Projected repulsion in K¹⁴⁺ at spin 3/2 or more

In atomic units and in the continuum, five electrons around a fixed charge 19 have H = Σ (pᵢ²/2 − 19/rᵢ) + Σ 1/rᵢⱼ, with ten pairs. Bound the lowest energy E with 4 spins up and 1 down.

Final and intermediate bounds are rounded outwards (lower ones down, upper ones up). Gaps come from the printed bounds.

1. Bare shells. Without repulsion, E ≥ −(361/2)·(2 + 3/4) = −3971/8 ≥ −496.38, and the next bare level is 1805/72 higher.

2. One projection. By convexity and Σ rᵢⱼ² ≤ 5Σ rᵢ², the repulsion V is at least 10^(3/2)/√(5Σ rᵢ²). For nuclear charge Z, Z²⟨r²⟩ is 3, 42 and 30 in 1s, 2s and 2p, so the bare ground states have Z²⟨Σ rᵢ²⟩ ≤ 2·3 + 42 + 2·30 = 108. By Cauchy–Schwarz, V is at least their projector times a credit of 1/max⟨1/V⟩ (Bazley), which lifts them and leaves the next level in place. The credit is at least 19·10^(3/2)/√(5·108) ≥ 25.85, so E ≥ −3971/8 + min(25.85, 1805/72) = −16967/36 ≥ −471.31.

3. Projections pair by pair. By Cauchy–Schwarz, 1/r₁₂ is at least the inverse of r₁₂'s matrix on the pair states with n ≤ 2, and zero on the rest. In each block of spin, angular momentum and parity, the elements of Zr₁₂ between the configurations named are at most, in magnitude,
¹S (1s², 1s2s, 2s², 2p²): [2.19, 0.64, 0.05, 0.24; 0.64, 6.18, 0.28, 0.84; 0.05, 0.28, 8.47, 1.89; 0.24, 0.84, 1.89, 6.84]
¹Pᵒ (1s2p, 2s2p): [5.11, 0.12; 0.12, 6.73]
¹Dᵉ (2p²): [7.07]
³S (1s2s): [6.27]
³Pᵉ (2p²): [7.22]
³Pᵒ (1s2p, 2s2p): [5.39, 0.57; 0.57, 8.91]
Each matrix is below the diagonal of its row sums, whose largest values are 3.12 for 1s², 7.94 for 1s2s, 5.96 for 1s2p, 10.69 for 2s², 9.48 for 2s2p and 9.81 for 2p². Inverting, each such pair repels by at least Z over that number.

4. Occupation numbers. The pairs repel by at least 6.089 (1s²), 2.392 (1s2s), 3.187 (1s2p), 1.777 (2s²), 2.004 (2s2p) and 1.936 (2p²). Any electron outside n ≤ 2 has at least −361/18 and is given no repulsion. So H is at least a function of the 1s, 2s and 2p occupations, and E is at least its minimum over those that the spins allow. The four lowest of the 33 choices are
1s² 2s¹ 2p²: −2·(361/2) − 3·(361/8) + 6.089 + 2·2.392 + 4·3.187 + 2·2.004 + 1.936 = −466.81
1s² 2p³: −2·(361/2) − 3·(361/8) + 6.089 + 6·3.187 + 3·1.936 ≥ −465.36
1s² 2s¹ 2p¹ with 1 at n ≥ 3: −2·(361/2) − 2·(361/8) − 361/18 + 6.089 + 2·2.392 + 2·3.187 + 2.004 ≥ −452.06
1s² 2p² with 1 at n ≥ 3: −2·(361/2) − 2·(361/8) − 361/18 + 6.089 + 4·3.187 + 1.936 ≥ −450.54
So E ≥ −466.81.

5. A determinant's repulsion. Fill 1s 2s 2p₁ 2p₀ with spin up and 1s with spin down, all hydrogenic with charge ζ. In Slater integrals, ⟨V⟩ is
F⁰(1s,1s) + 4F⁰(1s,2p) + 2F⁰(1s,2s) + F⁰(2p,2p) + 2F⁰(2p,2s) − 0.2F²(2p,2p) − G⁰(1s,2s) − (2/3)G¹(1s,2p) − (2/3)G¹(2p,2s),
or ζ times 5/8 + 4·(59/243) + 2·(17/81) + 93/512 + 2·(83/512) − 0.2·(45/512) − 16/729 − (2/3)(112/2187) − (2/3)(45/512) ≤ 2.38955.

6. The upper bound. ⟨H⟩ ≤ (11/8)ζ² − 49.86045ζ, and ζ ≈ 18.13 gives E ≤ −49.86045²/(11/2) ≤ −452.01.

Result: −466.81 ≤ E ≤ −452.01. Relative to the trial energy's rise above step 1, 44.37, the gaps are 43.5% (one projection) and 33.4% (pair projections).

Second case. Projected repulsion in Fe²¹⁺ at spin 3/2 or more. Five electrons around a fixed charge 26 have H = Σ (pᵢ²/2 − 26/rᵢ) + Σ 1/rᵢⱼ, with ten pairs.

1. Bare shells. Without repulsion, E ≥ −338·(2 + 3/4) = −929.5, and the next bare level is 845/18 higher.

2. One projection. The credit is at least 26·10^(3/2)/√(5·108) ≥ 35.38, so E ≥ −1859/2 + min(35.38, 845/18) = −894.12.

3. Projections pair by pair. As in the last case.

4. Occupation numbers. The pairs repel by at least 8.333 (1s²), 3.274 (1s2s), 4.362 (1s2p), 2.432 (2s²), 2.742 (2s2p) and 2.650 (2p²). Any electron outside n ≤ 2 has at least −338/9 and is given no repulsion. The four lowest of the 33 choices are
1s² 2s¹ 2p²: −2·338 − 3·(169/2) + 8.333 + 2·3.274 + 4·4.362 + 2·2.742 + 2.650 ≥ −889.04
1s² 2p³: −2·338 − 3·(169/2) + 8.333 + 6·4.362 + 3·2.650 ≥ −887.05
1s² 2s¹ 2p¹ with 1 at n ≥ 3: −2·338 − 2·(169/2) − 338/9 + 8.333 + 2·3.274 + 2·4.362 + 2.742 ≥ −856.21
1s² 2p² with 1 at n ≥ 3: −2·338 − 2·(169/2) − 338/9 + 8.333 + 4·4.362 + 2.650 ≥ −854.13
So E ≥ −889.04.

5. A determinant's repulsion. As in the last case.

6. The upper bound. ⟨H⟩ ≤ (11/8)ζ² − 69.11045ζ, and ζ ≈ 25.13 gives E ≤ −69.11045²/(11/2) ≤ −868.40.

Result: −889.04 ≤ E ≤ −868.40. Relative to the trial energy's rise above step 1, 61.1, the gaps are 42.1% (one projection) and 33.8% (pair projections).

Third case. Projected repulsion in Ga²⁶⁺ at spin 3/2 or more. Five electrons around a fixed charge 31 have H = Σ (pᵢ²/2 − 31/rᵢ) + Σ 1/rᵢⱼ, with ten pairs.

1. Bare shells. Without repulsion, E ≥ −(961/2)·(2 + 3/4) = −10571/8 ≥ −1321.4, and the next bare level is 4805/72 higher.

2. One projection. The credit is at least 31·10^(3/2)/√(5·108) ≥ 42.18, so E ≥ −10571/8 + min(42.18, 4805/72) ≥ −1279.2.

3. Projections pair by pair. As in the last case.

4. Occupation numbers. The pairs repel by at least 9.935 (1s²), 3.904 (1s2s), 5.201 (1s2p), 2.899 (2s²), 3.270 (2s2p) and 3.160 (2p²). Any electron outside n ≤ 2 has at least −961/18 and is given no repulsion. The four lowest of the 33 choices are
1s² 2s¹ 2p²: −2·(961/2) − 3·(961/8) + 9.935 + 2·3.904 + 4·5.201 + 2·3.270 + 3.160 ≥ −1273.2
1s² 2p³: −2·(961/2) − 3·(961/8) + 9.935 + 6·5.201 + 3·3.160 ≥ −1270.8
1s² 2s¹ 2p¹ with 1 at n ≥ 3: −2·(961/2) − 2·(961/8) − 961/18 + 9.935 + 2·3.904 + 2·5.201 + 3.270 ≥ −1223.3
1s² 2p² with 1 at n ≥ 3: −2·(961/2) − 2·(961/8) − 961/18 + 9.935 + 4·5.201 + 3.160 ≥ −1220.8
So E ≥ −1273.2.

5. A determinant's repulsion. As in the last case.

6. The upper bound. ⟨H⟩ ≤ (11/8)ζ² − 82.86045ζ, and ζ ≈ 30.13 gives E ≤ −82.86045²/(11/2) ≤ −1248.3.

Result: −1273.2 ≤ E ≤ −1248.3. Relative to the trial energy's rise above step 1, 73.1, the gaps are 42.3% (one projection) and 34.1% (pair projections).